Anticommutation bounds for the Kitaev–Ising model on a ring of 7

With Pauli matrices X, Y, Z on 7 sites, H is the sum of
−ZᵢZⱼ − 3XᵢXⱼ on i–j = 3–4, 5–6
−ZᵢZⱼ − 3YᵢYⱼ on i–j = 1–2, 6–7
−4ZᵢZⱼ on i–j = 1–7, 2–3, 4–5
Bound its lowest eigenvalue E₀.

Bounds, including those on the stars' eigenvalues, are rounded outwards (lower ones down, upper ones up). Percentages come from the printed bounds.

The 11 terms alone give E₀ ≥ −4×1 − 4×3 − 3×4 = −28. If strings P anticommute in pairs, (Σ cP)² = Σ c². Split H into such groups, and add up their minima:
  −Z₃Z₄ ≥ −1
  −3X₃X₄ − 4Z₄Z₅ ≥ −5
  −Z₅Z₆ ≥ −1
  −3X₅X₆ − Z₆Z₇ ≥ −√10
  −Z₁Z₂ ≥ −1
  −3Y₁Y₂ − 4Z₂Z₃ ≥ −5
  −3Y₆Y₇ − 4Z₁Z₇ ≥ −5
So E₀ ≥ −3×1 − 3×5 − √10 ≥ −21.163.

Halving some terms between two groups does better:
  −Z₃Z₄ ≥ −1
  −1.5X₃X₄ − 2Z₂Z₃ ≥ −2.5
  −1.5X₃X₄ − 2Z₄Z₅ ≥ −2.5
  −Z₅Z₆ − 1.5Y₆Y₇ ≥ −√3.25
  −1.5X₅X₆ − Z₆Z₇ ≥ −√3.25
  −1.5X₅X₆ − 2Z₄Z₅ ≥ −2.5
  −Z₁Z₂ ≥ −1
  −1.5Y₁Y₂ − 2Z₁Z₇ ≥ −2.5
  −1.5Y₁Y₂ − 2Z₂Z₃ ≥ −2.5
  −1.5Y₆Y₇ − 2Z₁Z₇ ≥ −2.5
So E₀ ≥ −2×1 − 6×2.5 − 2×√3.25 ≥ −20.606.

Or split H into stars, each with half of each of one site's bonds. Their lowest eigenvalues are at least −3.001 for {1…5,7} and −2.68 for {6}, so E₀ ≥ −20.686.

From above, take a stabilizer state with Z₃Z₄ = Z₅Z₆ = Z₁Z₂ = Z₆Z₇ = Z₁Z₇ = Z₂Z₃ = +1. Then Z₄Z₅ = Z₃Z₄·Z₅Z₆·Z₁Z₂·Z₆Z₇·Z₁Z₇·Z₂Z₃ = +1. The other 4 terms average 0, as each anticommutes with one of these (X₃X₄ with Z₂Z₃, X₅X₆ with Z₆Z₇, Y₁Y₂ with Z₁Z₇, Y₆Y₇ with Z₅Z₆). So E₀ ≤ −3×4 − 4×1 = −16.

Diagonalization certifies −18.86454 ≤ E₀ ≤ −18.86453. Relative to that upper bound, the groups are 9.2% off, the stars 9.7% and the stabilizer state 15%. A moment bound minimizes ⟨H⟩ requiring only ⟨O†O⟩ ≥ 0, for O in the span of 1 and:
  the 21 single Paulis (31 moments after symmetry): no gain over −28
  the 11 terms, knowing only which anticommute (Lovász): E₀ ≥ −20.165, 6.9% off
  the terms, with their true products (57 moments): E₀ ≥ −20.165, 6.9% off
  + all strings on a site or bond (131 moments): E₀ ≥ −19.358, 2.6% off
  + products of touching terms (197 moments): E₀ ≥ −18.932, 0.36% off
  + products of any two terms (317 moments, 0.1 s): E₀ ≥ −18.86454, <0.001% off

Uncertified means of each type of term:
term | Lovász | last relaxation | a ground state
ZZ on 3–4, 5–6 | 0.897 | 0.922 | 0.922
XX | 0.603 | 0.466 | 0.466
ZZ on 1–2, 6–7 | 0.897 | 0.922 | 0.922
YY | 0.603 | 0.466 | 0.466
ZZ on 1–7, 2–3, 4–5 | 0.779 | 0.799 | 0.799